Sturmian bounds for HeH₁₂¹³⁺ as a centred cuboctahedron

Nucleus 1 (charge 2) is at the origin; nuclei 2–13 (charge 1) are 2.5 from the origin along the permutations of (±1,±1,0). They are held fixed. An electron in ℝ³, at distances r₁, …, r₁₃ from them, has H = −½Δ − 2/r₁ − 1/r₂ − … − 1/r₁₃ in atomic units. We enclose its ground energy E.

Bounds are rounded outwards (lower ones down, upper ones up), and the ratios Mv/v up for E's lower bound and down for its upper one. Gaps and percentages of −E come from the printed bounds.

The point group Oh makes the sites within {2–13} equivalent. The table gives the distances Rᵢⱼ, the potential of the other charges Zⱼ, and ⟨H⟩ (rounded up) in each nucleus's own 1s orbital. Distances, overlaps and matrices are shown rounded, but used unrounded.
site | to 1 | to 2–13 | Σ Zⱼ/Rᵢⱼ | 1s energy
1 | – | 2.5 (×12) | 4.80 | −6.79
2 | 2.5 | 2.5 (×4), 3.54 (×2), 4.33 (×4), 5 | 4.09 | −4.52
Site 1 gives E ≤ −6.79, and merging all 14 units of charge gives E ≥ −98.

In the inner product of −½Δ + k²/2, k/rᵢ = Σₙ Pᵢₙ/n, where Pᵢₙ projects on the n² Sturmians of shell n about site i (hydrogen orbitals, all with exponent k). So H ≥ −k²/2 exactly when K = Σ ZᵢPᵢₙ/n is at most k (Birman–Schwinger). Past shell N, replacing 1/n by 1/(N+1) raises K and gives a lower bound on E, while replacing it by 0 gives an upper bound. As Σₙ Pᵢₙ = 1, either leaves a finite matrix.

For N = 1, K ≤ 7 + ½Σ ZᵢPᵢ₁, and that sum's nonzero eigenvalues are those of Mᵢⱼ = S(Rᵢⱼ)Zⱼ, with the overlap S(R) = (1+kR)e^(−kR). For a positive v, the top one lies between the least and greatest (Mv)ᵢ/vᵢ (Collatz–Wielandt). At k = 8.1, S(2.5) = 3.4×10⁻⁸ and the rest are under 0.0005. With v = 1 the greatest ratio is 2.001. So K ≤ 7 + 2.001/2 ≤ 8.1, and E ≥ −32.805.
For the upper bound, K ≥ Σ ZᵢPᵢ₁. At k = 2, S(2.5) = 0.040, S(3.54) = 0.0069, S(4.33) = 0.0017 and the rest are under 0.0005. Here are M, with its columns summed over equivalent sites, and a v:
M | 1 | 2–13 | v | Mv/v
1 | 2 | 0.485 | 11 | 2.044
2 | 0.081 | 1.183 | 1 | 2.072
So K reaches 2.044 ≥ 2, and E ≤ −2.

For N = 2, K ≤ 14/3 + Σ Zᵢ(2Pᵢ₁/3 + Pᵢ₂/6). The ground state is positive, hence symmetric, which leaves 5 functions: the 1s, the 2s and the 2p that points away from the centroid, each summed over equivalent sites and divided by the root of their number. With w = kR, overlaps along a bond are e^(−w) times −2w²/3 (1s, 2s), 1+w−2w²/3+w³/3 (2s, 2s), 2w(1+w)/3 (1s, facing 2p), w(1+w−w²)/3 (2s, facing 2p), 1+w−w³/3 (parallel 2pσ) and 1+w+w²/3 (2pπ). At k = 6.1, let G be the Gram matrix, and d be 6.1 − 14/3 divided by 2Zᵢ/3 or Zᵢ/6. Then G ≤ diag(d) proves K ≤ k.
G | 1s on 1 | 2s on 1 | 1s on 2–13 | 2s on 2–13 | 2p on 2–13 | d
1s on 1 | 1.000 | 0.000 | 1×10⁻⁵ | −0.0001 | −0.0001 | 1.075
2s on 1 | 0.000 | 1.000 | −0.0001 | 0.001 | 0.001 | 4.3
1s on 2–13 | 1×10⁻⁵ | −0.0001 | 1.000 | −0.0001 | −8×10⁻⁵ | 2.15
2s on 2–13 | −0.0001 | 0.001 | −0.0001 | 1.001 | 0.001 | 8.6
2p on 2–13 | −0.0001 | 0.001 | −8×10⁻⁵ | 0.001 | 1.000 | 8.6
diag(d) − G has the positive pivots 0.0750, 3.30, 1.15, 7.60 and 7.60, so E ≥ −18.605.

More shells, with k tuned, give these bounds in interval arithmetic. Only functions invariant under Oh are needed, as the ground state is positive.
N | functions | tail 14/(N+1) | lower | upper | gap/(−E) | time
1 | 2 | 7 | −32.1 | −2.0 | 444% | 20 ms
2 | 5 | 14/3 | −18.1 | −2.5 | 230% | 10 ms
3 | 10 | 7/2 | −12.6 | −3.4 | 136% | 20 ms
4 | 17 | 14/5 | −9.69 | −4.36 | 79% | 10 ms
6 | 42 | 2 | −7.38 | −6.02 | 20% | 30 ms
8 | 84 | 14/9 | −6.98 | −6.61 | 5.5% | 50 ms
12 | 235 | 14/13 | −6.85 | −6.74 | 1.6% | 0.1 s
16 | 506 | 14/17 | −6.819 | −6.773 | 0.68% | 0.6 s
20 | 931 | 2/3 | −6.810 | −6.785 | 0.37% | 1.8 s
From N = 12 to 20 the gap falls like N^−2.9. At N = 20 the printed upper bound still doesn't beat site 1's single orbital, −6.79. An uncertified Ritz calculation in 568 Gaussians gives −6.800.

A cut only misprices the weight beyond it. Here, uncertified, are the N = 20 trial state's weights ⟨Pᵢₙ⟩ in percent, the Gaussians' ⟨1/rᵢ⟩ = −∂E/∂Zᵢ, and the same derivative of the N = 2 lower bound.
site | n=1 | 2 | 3 | 4 | 5 | 6 | 7 | 8 | n>8 | ⟨1/rᵢ⟩ | at N=2
1 | 68.3 | 26.0 | 4.8 | 0.8 | 0.1 | <0.1 | <0.1 | <0.1 | <0.1 | 2.00 | 6.00
2 | <0.1 | 0.3 | 2.1 | 8.8 | 21.9 | 29.3 | 19.0 | 6.5 | 12.1 | 0.400 | 2.00
So ⟨−½Δ⟩ ≈ −6.800 + 2×2.00 + 12×0.400 ≈ 2.0. Cutting only some sites from 16 shells to 2 drops the lower bound from −6.819 to −18.01 for {2–13} (165% of −E) and −6.823 for {1} (0.059%).

Taking one nucleus away, with the others fixed, releases its repulsion less the rise in E:
removed | N | new E | repulsion lost | net energy released
1 | 16 | [−4.4287, −4.4256] | 9.6 | [7.215, 7.244]
2 | 9 | [−6.51, −6.27] | [4.089, 4.090] | [3.54, 3.82]
Losing nucleus 1 provably releases most among these.